A strict-correlation bound on the ground state of five electrons hopping on 9 sites of a square lattice

A finite lattice model has five spin-polarized electrons, at most one per site. The sites are A (1,0), B (0,1), C (1,1), D (2,1), E (0,2), F (1,2), G (2,2), H (2,3), J (3,3):

    A
  B C D
  E F G
      H J

The Coulomb pair energy 120/r is rounded to w = 120, 85, 60, 54, 42, 38, 33 at squared distances r² = 1, 2, 4, 5, 8, 10, 13. A neutralizing background, −(5/9)Σ_j w_ij, gives the rounded site energies v = A −294, B −333, C −414, D −354, E −325, F −405, G −388, H −318, J −255. With n_i counting the particles on site i, the Hamiltonian is Ĥ = T + Σ v_i n_i + W, where W is the total repulsion and T hops with amplitude −t = −50 along the bonds AC, BC, BE, CD, CF, DG, EF, FG, GH, HJ. E₀ is its lowest eigenvalue.

Bounds are rounded outwards (lower ones down, upper ones up). Gaps come from the printed numbers.

The pair energies are
   B   C   D   E   F   G   H   J
A 85 120  85  54  60  54  38  33
B    120  60 120  85  54  42  33
C        120  85 120  85  54  42
D             54  85 120  60  54
E                120  60  54  38
F                    120  85  54
G                        120  85
H                            120

Upper bounds. Without hopping, the best configuration (list of occupied sites) is ACEGJ, with repulsion 120 + 54 + 54 + 33 + 85 + 85 + 42 + 60 + 38 + 85 = 656 and site energy −1676, so E₀ ≤ −1020. A trial vector from diagonalizing 126 states gives E₀ ≤ −1257.30, with ⟨n⟩ = A 0.64, B 0.65, C 0.46, D 0.64, E 0.45, F 0.68, G 0.48, H 0.50, J 0.50. Gaps are relative to the 237.30 that hopping gains.

Lower bounds. For any potential u, Ĥ = (T + Σ (v_i + u_i) n_i) + (W − Σ u_i n_i). The first part describes free fermions, and is at least the sum of its lowest filled levels, which are rounded down here. The second is classical, and is at least its minimum over the 126 configurations.
1. Take u = 0. The filled levels sum to −514.06 − 433.10 − 402.42 − 355.84 − 339.71 = −2045.13. The classical minimum is 590, at ADEHJ. So E₀ ≥ −1455.13 (gap 83%).
2. Take u = −v, which leaves bare hopping. The filled levels sum to −129.06 − 74.38 − 44.05 − 29.57 + 0.00 = −277.06. The classical minimum is 656 − 1676 = −1020, at ACEGJ. So E₀ ≥ −1297.06 (gap 17%).
3. Take the mean field of the trial occupations, Σ_{j≠i} w_ij ⟨n_j⟩, rounded and shifted: u = (40, 72, 189, 94, 92, 133, 146, 64, 0). The filled levels sum to −378.65 − 324.27 − 292.77 − 284.17 − 261.09 = −1540.95. The classical minimum is 656 − 467 = 189, at ACEGJ. So E₀ ≥ −1351.95 (gap 40%).
4. Maximize over u, which is Kohn–Sham theory with the strictly correlated functional, and round: u = (10, 76, 146, 97, 81, 157, 135, 61, 0). The filled levels sum to −387.46 − 331.99 − 303.37 − 288.85 − 260.87 = −1572.54. The classical minimum is 685 − 401 = 284, at ABDFH (tied with ACEGJ, BCEGJ, BCFGJ and CDEGJ). So E₀ ≥ −1288.54 (gap 13%).

Before u is rounded, mixtures of the free ground states and of the classical minima share one density, A 0.80, B 0.60, C 0.49, D 0.62, E 0.45, F 0.55, G 0.49, H 0.51, J 0.49 (uncertified). The determinant of the filled levels is itself a trial state, with energy at most −1248.3. The gap of 31.24 has two sources: the trial vector lies 6.76 above step 4's sum of levels and 24.48 above its classical minimum. Eight of the vector's likeliest configurations are
configuration | repulsion W | Σu | W − Σu above its minimum | probability
ABDFH | 685 | 401 | 0 | 0.093
ABDFJ | 634 | 340 | 10 | 0.071
ABFGJ | 663 | 378 | 1 | 0.043
BCDFH | 831 | 537 | 10 | 0.041
ADEFH | 695 | 406 | 5 | 0.036
BCDFJ | 773 | 476 | 13 | 0.036
BCFGJ | 798 | 514 | 0 | 0.032
ABFGH | 743 | 439 | 20 | 0.032

Changing the hopping, with u optimized anew and each gap relative to that hopping's gain:
t | E₀ ≥, with u = 0 | E₀ ≥, best u | E₀ ≤ | gap
2 | −1304.7 | −1029.72 | −1021.42 | 585%
8 | −1311.3 | −1060.96 | −1038.12 | 126%
20 | −1336.0 | −1124.98 | −1095.97 | 38%
50 | −1455.2 | −1288.54 | −1257.30 | 13%
80 | −1604.7 | −1453.47 | −1422.04 | 7.8%
200 | −2249.4 | −2116.86 | −2085.27 | 3.0%